Anisotropic four-photon Rabi model with a Kerr term: fifth level of a sector

A doublet (σz = ±1, σ₊ = σ₋† = |↑⟩⟨↓|) couples to an untruncated oscillator a. In units of a's quantum,
H = a†a + σz + 0.25a†²a² + 0.01(a⁴σ₊ + a†⁴σ₋) + 0.08(a†⁴σ₊ + a⁴σ₋).
Enclose the fifth-lowest eigenvalue E among the states that H connects to |0,↓⟩ (no quanta).

Bounds are rounded outwards (lower ones down, upper ones up). Gaps and percentage errors come from the printed numbers.

a⁴σ₊ annihilates |0,↓⟩, and a†⁴σ₊ and a†⁴σ₋ alternately generate |0,↓⟩, |4,↑⟩, |8,↓⟩, |12,↑⟩, |16,↓⟩, …. In this chain d(n) = ⟨n|H|n⟩ and β(n) = ⟨n−1|H|n⟩², counting sites from 0.
|8j,↓⟩: d(2j) = 8j − 1 + 0.25(8j)(8j−1) = 16j² + 6j − 1, β(2j) = 0.0001(8j)(8j−1)(8j−2)(8j−3).
|8j+4,↑⟩: d(2j+1) = (8j+4) + 1 + 0.25(8j+4)(8j+3) = 16j² + 22j + 8, β(2j+1) = 0.0064(8j+4)(8j+3)(8j+2)(8j+1).
Thus d = −1, 8, 21, 46, 75, 116, 161, 218, … and β = 0, 0.1536, 0.168, 76.032, 4.368, 744.192, 25.5024, 3144.96, ….

For any weight q > 0, a link can lower the energy by at most qψ(n)² + (β/q)ψ(n−1)², by a completed square. So H ≥ diag R, with R(n) = d(n) − q(n) − β(n+1)/q(n+1) and q(0) = 0. For the tail, q(2j) = 0.1(8j)(8j−1) and q(2j+1) = 0.1(8j+4)(8j+3) give
R(2j) = 16j² + 6j − 1 − 0.1(8j)(8j−1) − 0.064(8j+2)(8j+1) = 5.504j² + 5.264j − 1.128,
R(2j+1) = 16j² + 22j + 8 − 0.1(8j+4)(8j+3) − 0.001(8j+6)(8j+5) = 9.536j² + 16.312j + 6.77.
Beyond site 7, R(n) ≥ R(8) = 107.992 ≥ x = 61.566, so there the pivots of H − x, eliminated inwards by p(n) = d(n) − x − β(n+1)/p(n+1), are at least q(n). From q(8) = 99.2, rounding down:
p(7): 156.434 − 86.304/99.2 → 155.564
p(6): 99.434 − 3144.96/155.564 → 79.217
p(5): 54.434 − 25.5024/79.217 → 54.112
p(4): 13.434 − 744.192/54.112 → −0.319
p(3): −15.566 + 4.368/0.319 → −1.874
p(2): −40.566 + 76.032/1.874 → 0.006
p(1): −53.566 − 0.168/0.006 → −81.566
p(0): −62.566 + 0.1536/81.566 → −62.565
With four negative pivots, Sylvester's law of inertia allows at most four levels below x, so E ≥ 61.566.

Cutting the chain after site 7 can only raise each level (Ritz). At x = 61.568, rounding up:
p(7): 156.432 → 156.432
p(6): 99.432 − 3144.96/156.432 → 79.328
p(5): 54.432 − 25.5024/79.328 → 54.111
p(4): 13.432 − 744.192/54.111 → −0.321
p(3): −15.568 + 4.368/0.321 → −1.96
p(2): −40.568 + 76.032/1.96 → −1.776
p(1): −53.568 + 0.168/1.776 → −53.473
p(0): −62.568 + 0.1536/53.473 → −62.565
Five are negative, so E < 61.568.

Likewise, with more digits and enough sites to converge, for levels 1 to 6:
level | uncoupled | lower | upper
1 | −1 | −1.0171 | −1.0170
2 | 8 | 8.0017 | 8.0018
3 | 21 | 18.2660 | 18.2661
4 | 46 | 48.4840 | 48.4841
5 | 75 | 61.5662 | 61.5663
6 | 116 | 123.8668 | 123.8669
Levels 1 and 2 stay at least 9.01 apart.

Levels 4 to 6 have the mean spacing D ≈ 37.7. Each row is a separate certificate, whose pivots keep more digits than the worked ones.
last site kept | lower (pivots) | upper (chain cut there) | gap/D | time
4 | 55.9 | 75.2 | 0.51 | 5 ms
5 | 61.538 | 61.630 | 0.0024 | 5 ms
6 | 61.542 | 61.580 | 0.0010 | 6 ms
7 | 61.566185 | 61.566277 | 2.4e-6 | 5 ms
8 | 61.566214 | 61.566235 | 5.6e-7 | 5 ms
9 | 61.566227967 | 61.566228007 | 1.1e-9 | 6 ms

The uncertified eigenvector's largest weights are 78% on |16,↓⟩ and 20% on |20,↑⟩, with ⟨a†a⟩ ≈ 16.7 and ⟨σz⟩ ≈ −0.566. Second-order perturbation theory about site 4 gives 75 + 4.368/29 − 744.192/41 ≈ 57.000, which is too low by 12% of D.